Frustration among seven commuting Pauli strings on three qubits

Each site has a spin ½ with Pauli matrices X, Y, Z, and a string is a product of these. Using the relations among its commuting terms, find the lowest eigenvalue E₀ of
  (a) H = 4Y₁X₂ + 5Y₁Y₃ + 3X₂Y₃ − 2X₁Y₂Z₃ − 5Z₁Z₂Z₃ − 3Z₁Y₂X₃ − 2X₁Z₂X₃
  (b) H = Z₁Z₂ − 2Z₁Z₃ + 2Z₂Z₃ − 2X₁Y₂X₃ − 2X₁X₂Y₃ + 2Y₁Y₂Y₃ + 2Y₁X₂X₃
  (c) H = 2Y₁Z₂ − Y₁X₃ − 2Z₂X₃ − 3Z₁Y₂Y₃ + 2Z₁X₂Z₃ − 2X₁X₂Y₃ + 3X₁Y₂Z₃

(a) Give each string the sign that H favours: g₁ = −Y₁X₂, g₂ = −Y₁Y₃, g₃ = −X₂Y₃, g₄ = X₁Y₂Z₃, g₅ = Z₁Z₂Z₃, g₆ = Z₁Y₂X₃, g₇ = X₁Z₂X₃. With the projectors uₖ = (1 − gₖ)/2,
  H = −24 + 8u₁ + 10u₂ + 6u₃ + 4u₄ + 10u₅ + 6u₆ + 4u₇.

Where a product is −1, at least one factor is −1. Among the frustrated products are
  g₁g₂g₃ = (X₂Y₃)(−X₂Y₃) = −1, so u₁ + u₂ + u₃ ≥ 1
  g₂g₄g₆ = (−Z₁Y₂X₃)(Z₁Y₂X₃) = −1, so u₂ + u₄ + u₆ ≥ 1
With weights 6 and 4 they add up to 6u₁ + 10u₂ + 6u₃ + 4u₄ + 4u₆ ≥ 10. No coefficient exceeds H's, so E₀ ≥ −24 + 10 = −14.

The strings g₁, g₂ and g₄ are independent, so some state has g₁ = g₂ = 1, g₄ = −1. In it
  g₃ = −g₁g₂ = −1
  g₅ = −g₁g₄ = 1
  g₆ = −g₂g₄ = 1
  g₇ = −g₁g₂g₄ = 1
It pays for g₃ and g₄, and has energy −24 + 6 + 4 = −14. The bounds meet, so E₀ = −14.

(b) Let g₁ = −Z₁Z₂, g₂ = Z₁Z₃, g₃ = −Z₂Z₃, g₄ = X₁Y₂X₃, g₅ = X₁X₂Y₃, g₆ = −Y₁Y₂Y₃, g₇ = −Y₁X₂X₃. Then
  H = −13 + 2u₁ + 4u₂ + 4u₃ + 4u₄ + 4u₅ + 4u₆ + 4u₇.

Among the frustrated products are
  g₁g₅g₆ = (Y₁Y₂Y₃)(−Y₁Y₂Y₃) = −1, so u₁ + u₅ + u₆ ≥ 1
  g₃g₄g₅ = (−X₁X₂Y₃)(X₁X₂Y₃) = −1, so u₃ + u₄ + u₅ ≥ 1
With weights 2 and 2 they add up to 2u₁ + 2u₃ + 2u₄ + 4u₅ + 2u₆ ≥ 4, so E₀ ≥ −13 + 4 = −9.

The strings g₁, g₂ and g₄ are independent, so some state has g₁ = g₂ = g₄ = 1. In it
  g₃ = g₁g₂ = 1
  g₅ = −g₁g₂g₄ = −1
  g₆ = g₂g₄ = 1
  g₇ = g₁g₄ = 1
It pays for g₅, and has energy −13 + 4 = −9. The bounds meet, so E₀ = −9.

(c) Let g₁ = −Y₁Z₂, g₂ = Y₁X₃, g₃ = Z₂X₃, g₄ = Z₁Y₂Y₃, g₅ = −Z₁X₂Z₃, g₆ = X₁X₂Y₃, g₇ = −X₁Y₂Z₃. Then
  H = −15 + 4u₁ + 2u₂ + 4u₃ + 6u₄ + 4u₅ + 4u₆ + 6u₇.

Among the frustrated products are
  g₁g₂g₃ = (−Z₂X₃)(Z₂X₃) = −1, so u₁ + u₂ + u₃ ≥ 1
  g₁g₄g₆ = (−X₁X₂Y₃)(X₁X₂Y₃) = −1, so u₁ + u₄ + u₆ ≥ 1
  g₂g₅g₆ = (−X₁X₂Y₃)(X₁X₂Y₃) = −1, so u₂ + u₅ + u₆ ≥ 1
  g₃g₄g₅ = (Z₁X₂Z₃)(−Z₁X₂Z₃) = −1, so u₃ + u₄ + u₅ ≥ 1
With weights 1, 3, 1 and 3 they add up to 4u₁ + 2u₂ + 4u₃ + 6u₄ + 4u₅ + 4u₆ ≥ 8, so E₀ ≥ −15 + 8 = −7.

The strings g₁, g₂ and g₄ are independent, so some state has g₁ = g₂ = g₄ = 1. In it
  g₃ = −g₁g₂ = −1
  g₅ = g₁g₂g₄ = 1
  g₆ = −g₁g₄ = −1
  g₇ = g₂g₄ = 1
It pays for g₃ and g₆, and has energy −15 + 4 + 4 = −7. The bounds meet, so E₀ = −7.